Bound states of a network with one attractive vertex and four leads

The wires are AB, AD, AE, AF, BC, BD, BE, CF, DF of length 1. Half-infinite leads start at A (two of them), C and D. A continuous ψ has the energy ∫ψ′² + Σαψ(vertex)², with α = −2 at F; α = 0 at A, B, C and D; α = 2 at E. Count the levels λ = −κ² below the continuum, and bound them.

Bounds on λ and κ are rounded outwards (lower ones down, upper ones up), and for the supersolution κ coth κℓ is rounded down and κ/sinh κℓ up. Percentages and factors come from the printed bounds, and are rounded up.

For given vertex values, named after the vertices, the least energy is approached with ψ linear on the wires and nearly constant on the leads:

4A² + 4B² + 2C² + 3D² + 4E² + F² − 2AB − 2AD − 2AE − 2AF − 2BC − 2BD − 2BE − 2CF − 2DF
= 2(C − B/2 − F/2)² + 4(E − A/4 − B/4)² + (15/4)(A − B/3 − 4D/15 − 4F/15)² + (17/6)(B − 8D/17 − 5F/17)² + (179/85)(D − 141F/179)² − (236/179)F².

With one negative square, there is exactly one negative level.

Cutting every wire at its midpoint lowers all levels, and forcing ψ = 0 at a vertex's neighbours raises the lowest. Either way, each attractive vertex is left at the centre of a star, whose κ solves one equation.

vertex | cut star | pinned star
F | κ[3 tanh(κ/2)] = 2, κ ≤ 1.223 | unbound: Σ1/ℓ = 3 ≥ 2

So λ₁ ≥ −1.50. No pinned star binds, though the network does.

For given vertex values, the least energy plus κ²∫ψ² is a quadratic form. Its matrix Q has the diagonal α + κ×(leads) + Σκ coth κℓ and the off-diagonals −κ/sinh κℓ. At κ = 0.49, (κ coth κℓ, κ/sinh κℓ) is (1.078, 0.962) for ℓ = 1. Rounded down and applied to (35, 32, 48, 44, 16, 100), Q gives

A: 5.292×35 − 0.962×(32 + 44 + 16 + 100) = 0.516
B: 4.312×32 − 0.962×(35 + 48 + 44 + 16) = 0.418
C: 2.646×48 − 0.962×(32 + 100) = 0.024
D: 3.724×44 − 0.962×(35 + 32 + 100) = 3.202
E: 4.156×16 − 0.962×(35 + 32) = 2.042
F: 1.234×100 − 0.962×(35 + 48 + 44) = 1.226

Such a positive vector with no negative row (a supersolution) makes Q positive semidefinite, so λ₁ ≥ −0.2401. In general Q has one negative pivot for each level below −κ². Take the pivots from A to F.

At κ = 0.476 they are 5.25, 4.12, 2.40, 3.18, 3.54, 0.00065, and at 0.475 the negative one is F's −0.0021, so −0.22658 ≤ λ₁ ≤ −0.22562.

Against that upper bound, κ² of the deepest cut star overstates the binding energy by at most a factor of 6.7, and the supersolution, with κ set just above the numerical ground state's, overstates it by at most 6.5%.

With R the inverse of the zero-energy form's matrix, changing one α by −1/Rᵥᵥ makes that form singular, and a level passes through zero.

vertex | α | Rᵥᵥ | the count becomes
A | 0 | 5/236 | 2 for α < −236/5
B | 0 | 29/236 | 2 for α < −236/29 ≈ −8.14
C | 0 | 21/236 | 2 for α < −236/21 ≈ −11.2
D | 0 | 1/236 | 2 for α < −236
E | 2 | 57/236 | 2 for α < −122/57 ≈ −2.14
F | −2 | −179/236 | 0 for α ≥ −122/179 ≈ −0.682